Classical Heisenberg spins on the rectangular lattice, with J₁, J₂, J₃, J₄ and J₅

The infinite rectangular lattice consists of the integer points (x, y), with metric R² = x² + 2y². Each site has a classical unit vector S in three dimensions, and H = Σ J Sᵢ·Sⱼ, counting each pair once, with couplings labelled by symmetry class.

class | R² | example | pairs per site
1 | 1 | (0,0) to (1,0) | 1
2 | 2 | (0,0) to (0,1) | 1
3 | 3 | (0,0) to (1,1) | 2
4 | 4 | (0,0) to (2,0) | 1
5 | 6 | (0,0) to (2,1) | 2

Bound the ground-state energy per site, E₀, for (J₁, J₂, J₃, J₄, J₅) = (12, 4, 3, −1, 1), (−20, −9, −2, 5, −4), (−3, −2, 1, −1, 1) and (4, −1, 1, 1, 1).

The Luttinger–Tisza method relaxes |S| = 1 on every site to ⟨|S|²⟩ = 1 on average. The energy is then a quadratic form in Fourier modes, so E₀ ≥ min λ(k), where λ is Λ = ½ Σ J e^(ik·r), summed over the separations r. Here k·r = ux + vy.
Λ = J₁ cos u + J₂ cos v + 2J₃ cos u cos v + J₄ cos 2u + 2J₅ cos 2u cos v

Symmetric points of the zone give:
k₁ = (0°, 0°): J₁ + J₂ + 2J₃ + J₄ + 2J₅
k₂ = (180°, 0°): J₂ + J₄ + 2J₅ − J₁ − 2J₃
k₃ = (0°, 180°): J₁ − J₂ − 2J₃ + J₄ − 2J₅
k₄ = (180°, 180°): 2J₃ + J₄ − J₁ − J₂ − 2J₅

For (12, 4, 3, −1, 1), in terms of each class's mean C = ⟨Sᵢ·Sⱼ⟩, the energy per site is E = 12C₁ + 4C₂ + 6C₃ − C₄ + 2C₅ ≥ −25. A squared sum of the spins a, b, c, … of a cluster is never negative, and averaging it over the cluster's symmetry images constrains these means. Brackets give the classes of its pairs.
On the straight row a (0,0), b (1,0), c (2,0) [ab, bc in class 1; ac in 4], ⟨|a + 2b + c|²⟩ = 6 + 8C₁ + 2C₄, so L₁ = 3 + 4C₁ + C₄ ≥ 0.
On the rectangle a (0,0), b (2,0), c (0,1), d (2,1) [ac, bd in 2; ab, cd in 4; ad, bc in 5], ⟨|a − b − c + d|²⟩ = 4 − 4C₂ − 4C₄ + 4C₅, so L₂ = 1 − C₂ − C₄ + C₅ ≥ 0.
On the rectangle a (0,0), b (1,0), c (0,1), d (1,1) [ab, cd in 1; ac, bd in 2; ad, bc in 3], ⟨|a + b + c + d|²⟩ = 4 + 4C₁ + 4C₂ + 4C₃, so L₃ = 1 + C₁ + C₂ + C₃ ≥ 0. So E + 13 = L₁ + 2L₂ + 6L₃ + 2(1 + C₁) ≥ 0.
In floating point, λ = 23, −13, −1, −13 at the symmetric points. The least found is −13, at k₂ and k₄.
Collinear spins at azimuth k·r on the site at r, with k = (180°, 180°), all at polar angle 90° (as whenever none is given), have C = (−1, −1, 1, 1, −1) and E = −13. So E₀ = −13. Relative to the size of the upper bound, the gaps were 92% (bonds) and 0 (squares). The lower bound used only ⟨|S|²⟩ = 1, so it holds for every mode. The uniform mode has eigenvalue 23, so at magnetization M, E ≥ −13 + 36M², and a field h ≥ 72, which adds −hM, saturates the spins.

For (−20, −9, −2, 5, −4), E = −20C₁ − 9C₂ − 4C₃ + 5C₄ − 8C₅ ≥ −46.
On (0,0), (2,0), (0,1) [ac in 2; ab in 4; bc in 5], ⟨|a + b − 2c|²⟩ = 6 − 4C₂ + 2C₄ − 4C₅, so L₄ = 3 − 2C₂ + C₄ − 2C₅ ≥ 0.
On (0,0), (2,0), (1,1) [ac, bc in 3; ab in 4], ⟨|2c − a − b|²⟩ = 6 − 8C₃ + 2C₄, so L₅ = 3 − 4C₃ + C₄ ≥ 0. So E + 36 = 4L₄ + L₅ + 20(1 − C₁) + (1 − C₂) ≥ 0.
Here λ = −36, 12, 6, 38 at the symmetric points. The least found is −36, at k₁.
Collinear spins with k = (0°, 0°) have C = (1, 1, 1, 1, 1) and E = −36. So E₀ = −36. The gaps were 28% (bonds) and 0 (squares).

For (−3, −2, 1, −1, 1), E = −3C₁ − 2C₂ + 2C₃ − C₄ + 2C₅ ≥ −10.
On the sites of L₁, ⟨|2b − a − c|²⟩ = 6 − 8C₁ + 2C₄, so L₆ = 3 − 4C₁ + C₄ ≥ 0.
On the sites of L₅, ⟨|a + b + 2c|²⟩ = 6 + 8C₃ + 2C₄, so L₇ = 3 + 4C₃ + C₄ ≥ 0. So E + 6 = 2L₂ + (3/4)L₆ + (1/4)L₇ + (1 + C₃) ≥ 0.
Here λ = −2, 0, −6, 4 at the symmetric points. The least found is −6, at k₃.
Collinear spins with k = (0°, 180°) have C = (1, −1, −1, 1, −1) and E = −6. So E₀ = −6. The gaps were 67% (bonds) and 0 (squares).

For (4, −1, 1, 1, 1), E = 4C₁ − C₂ + 2C₃ + C₄ + 2C₅ ≥ −10.
On (0,0), (1,0), (2,1) [ab in 1; bc in 3; ac in 5], L₈ = ⟨|a + b + c|²⟩ = 3 + 2C₁ + 2C₃ + 2C₅ ≥ 0.
On the sites of L₁, L₉ = ⟨|a + b + c|²⟩ = 3 + 4C₁ + 2C₄ ≥ 0. So E + 11/2 = L₈ + (1/2)L₉ + (1 − C₂) ≥ 0.
Here λ = 8, −4, 2, −2 at the symmetric points. A numerical search suggests the line k = (q, 0). Along it, with t = cos q, λ = 6t² + 6t − 4, which is least at t = −1/2, where it is −11/2. The least found is −11/2, at k = (120°, 0°).
Coplanar spins with k = (120°, 0°) have C = (−1/2, 1, −1/2, −1/2, −1/2) and E = −11/2. So E₀ = −11/2. The gaps were 82% (bonds) and 0 (squares).